An infinite linear chain of F, with a cell of 2.7 bohr and model ions

The chain runs along x with period a = 2.7 bohr, and each cell holds F at (0, 0, 0), given as (x/a, y, z) with y and z in bohr. The atoms are clamped model ions, with Z = 7, r_c = 0.49 for F. They repel as point charges, and attract an electron by −Z[erf(2r/r_c + 2) + erf(2r/r_c − 2)]/2r. Electrons, N = 7 per cell, move in all of three-dimensional space with kinetic energy p²/2 and repulsion 1/r (atomic units). Bound the ground-state energy per cell, e, in the limit of long periodic supercells. Then do the same for a second geometry (triangular strip), with N = 14. That chain runs along x with period a = 2.8 bohr, and each cell holds F at (0, 1.2, 0), (1/2, −1.2, 0), given as (x/a, y, z) with y and z in bohr.

Bounds are rounded outwards (lower ones down, upper ones up). Gaps, percentages and bounds on energy differences come from the printed numbers.

From below. Replace the repulsion by erf(r/s)/r with s = 0.96, which is smaller and has a positive Fourier transform. Its energy then lies above its tangent at any reference charge (Onsager). Neutralize each ion by Gaussian clouds ∝ exp(−r²/w²), with the charges 5.1 (w = 1.1) + 1.9 (w = 1.9). The electrons become independent, and a cloud of charge q adds q erf(r/√(w² + s²))/r to its ion's potential, which makes it short-ranged:

r | 0.3 | 0.6 | 1 | 2 | 3
F | 1.7 | −3.9 | −2.6 | −0.31 | −0.036

The constants per cell are −N/(s√π) = −4.114 for the electrons' self-energy, −13.305 for the clouds', and 1.403 from the leftover repulsions Σqq′ erfc(d/√(w² + w′² + s²))/d between sites at distance d. They come from these pairs, at unrounded d:

pair | d | number per cell | energy
F–F | 2.700 | 1 | 1.393
F–F | 5.400 | 1 | 0.010
others | – | – | 3×10⁻⁵

Neumann walls can only lower the levels, so cut space at a centred tube of cross-section 8 × 8. Outside it the potential exceeds −0.0054, so nothing there lies below the Fermi level, −0.0354. Each screened ion's potential is negative from the walls on, so adding its mirror images lowers the potential inside and makes it periodic. Those bands are certified with 2920 cosine and plane waves, where a Schur complement for the others costs 0.0030, and on 24 k-points, where concavity in k costs 0.0082. With both allowances they sum to at least −5.019, and the occupied ones, with all but the farthest waves' part of that complement, are:

band | parity | near k = 0 | sampled range | electrons | energy
1 | even in y, even in z | −1.773 | −1.773 to −1.289 | 2 | −3.155
2 | even in y, even in z | −0.006 | −0.876 to 0.051 | 1.16 | −0.649
3 | odd in y, even in z | −0.490 | −0.490 to −0.035 | 1.92 | −0.603
4 | even in y, odd in z | −0.490 | −0.490 to −0.035 | 1.92 | −0.603
The energies total −5.010. Concavity, the farthest waves and rounding take off another 0.009.

From above. Take Bloch orbitals that vanish on the walls (2587 waves, periodic parts frozen around each of 8 k-points). Confining the electric field to the tube can only raise its energy (Thomson), which bounds the electrostatics by an Ewald sum over mirror images, whose cores only repel. The freezing damps exchange at separation r by no more than a factor 1 − (r/11)², and what lies beyond is negative and dropped.

trial state | kinetic | ions and Hartree ≤ | exchange ≤ | e ≤ | time
unpolarized | 8.594 | −22.968 | −3.289 | −17.66 | 4 s

The lower bound depends on the clouds as follows, each with its own s. The sums list the three constants in the order above, and gaps are relative to the trial state's exchange energy.

clouds | s | constants + bands | e ≥ | gap to −17.66, over 3.289 | time
points (w = 0) | 1.6 | −2.468 − 17.278 + 0.309 − 4.567 | −24.01 | 193% | 4 s
7 (w = 1.3) | 0.97 | −4.071 − 13.299 + 1.204 − 4.891 | −21.06 | 103% | 4 s
5.1 (w = 1.1) + 1.9 (w = 1.9) | 0.96 | −4.114 − 13.305 + 1.403 − 5.019 | −21.04 | 103% | 6 s

At fixed clouds, s trades two losses, measured here in the best trial state: the dropped repulsion erfc(r/s)/r, mirror images included, and the energy of the density's fluctuations about its mean.

s | dropped repulsion | fluctuations | constants + bands | e ≥
0.43 | 0.295 | 6.15 | −9.184 − 14.728 + 1.024 − 2.056 | −24.95
0.67 | 0.735 | 3.13 | −5.895 − 14.163 + 1.155 − 2.984 | −21.89
0.96 | 1.53 | 1.68 | −4.114 − 13.305 + 1.403 − 5.019 | −21.04
1.2 | 2.36 | 1.11 | −3.291 − 12.531 + 1.687 − 7.344 | −21.48
1.4 | 3.14 | 0.826 | −2.821 − 11.883 + 1.978 − 9.455 | −22.19

The walls can also be moved in. The spreads are the electrons' uncertified rms y and z.

tube | potential outside ≥ | e ≥ (Neumann) | spread | e ≤ (Dirichlet) | spread
5 × 5 | −0.14 | −21.36 | some at the floor | −17.22 | 0.809, 0.809
6 × 6 | −0.048 | −21.12 | 0.879, 0.880 | −17.53 | 0.862, 0.862
8 × 8 | −0.0054 | −21.04 | 0.854, 0.854 | −17.66 | 0.913, 0.913

So −21.04 ≤ e ≤ −17.66, a gap of 0.483 per electron. Per cell it is 103% of the trial exchange energy and 19% of the upper bound's size. Narrowing the tube to 5 × 5 costs 0.32 below and 0.44 above, and there the proved floor outside, which is not sharp, limits the Fermi level. At s = 0.96 the two losses make up 45.3% and 49.7% of the gap, and the band sum's allowances 0.3%, which leaves 4.7% for the rest.

The second chain. With s = 0.9 and the clouds 5.6 (w = 1.1) + 1.4 (w = 2.3), the pair terms include 2.644 from 2 F–F at 2.778, 2.557 from 2 F–F at 2.800, 0.110 from 2 F–F at 4.837, 0.032 from 2 F–F at 5.600 and 0.001 from 2 F–F at 7.400. In a tube of 10 × 8, the floor outside is −0.025 and the bands fill to that floor:

band | parity | near k = 0 | sampled range | electrons | energy
1 | even in z | −2.095 | −2.095 to −1.529 | 2 | −3.798
2 | even in z | −1.654 | −1.654 to −1.409 | 2 | −3.061
3 | even in z | −0.780 | −1.016 to −0.654 | 2 | −1.644
4 | even in z | −0.153 | −0.938 to −0.148 | 2 | −0.992
5 | odd in z | −0.736 | −0.736 to −0.202 | 2 | −1.094
6 | even in z | −0.024 | −0.403 to −0.015 | 1.65 | −0.373
7 | odd in z | −0.379 | −0.379 to −0.122 | 2 | −0.502
8 | even in z | 0.117 | −0.181 to 0.117 | 0.26 | −0.032
The floor takes the other 0.09 of the 14 electrons, with energy −0.002. The energies total −11.498. Concavity, the farthest waves and rounding take off another 0.017.

trial state | kinetic | ions and Hartree ≤ | exchange ≤ | e ≤ | time
unpolarized | 18.635 | −46.455 | −6.800 | −34.62 | 11 s

clouds | s | constants + bands | e ≥ | gap to −34.62, over 6.800 | time
points (w = 0) | 1.5 | −5.266 − 36.860 + 0.601 − 7.457 | −48.99 | 211% | 16 s
7 (w = 1.3) | 0.91 | −8.680 − 26.953 + 3.849 − 10.090 | −41.88 | 107% | 10 s
5.6 (w = 1.1) + 1.4 (w = 2.3) | 0.9 | −8.776 − 26.889 + 5.344 − 11.515 | −41.84 | 106% | 12 s

s | dropped repulsion | fluctuations | constants + bands | e ≥
0.41 | 0.608 | 13.0 | −19.265 − 29.522 + 4.237 − 5.279 | −49.83
0.63 | 1.50 | 6.79 | −12.538 − 28.488 + 4.614 − 7.231 | −43.65
0.9 | 3.18 | 3.71 | −8.776 − 26.889 + 5.344 − 11.515 | −41.84
1.1 | 4.81 | 2.58 | −7.181 − 25.589 + 6.101 − 15.975 | −42.65
1.4 | 7.76 | 1.64 | −5.642 − 23.616 + 7.594 − 23.773 | −45.44

tube | potential outside ≥ | e ≥ (Neumann) | spread | e ≤ (Dirichlet) | spread
7 × 5 | −0.33 | −42.86 | some at the floor | −33.74 | 1.46, 0.804
8 × 6 | −0.14 | −42.05 | some at the floor | −34.34 | 1.50, 0.853
10 × 8 | −0.025 | −41.84 | some at the floor | −34.62 | 1.56, 0.894

So −41.84 ≤ e ≤ −34.62, a gap of 0.516 per electron. Per atom (1 in the first cell and 2 in the second), the second energy minus the first lies between −3.26 and 3.73, though the upper bounds alone differ by 0.35.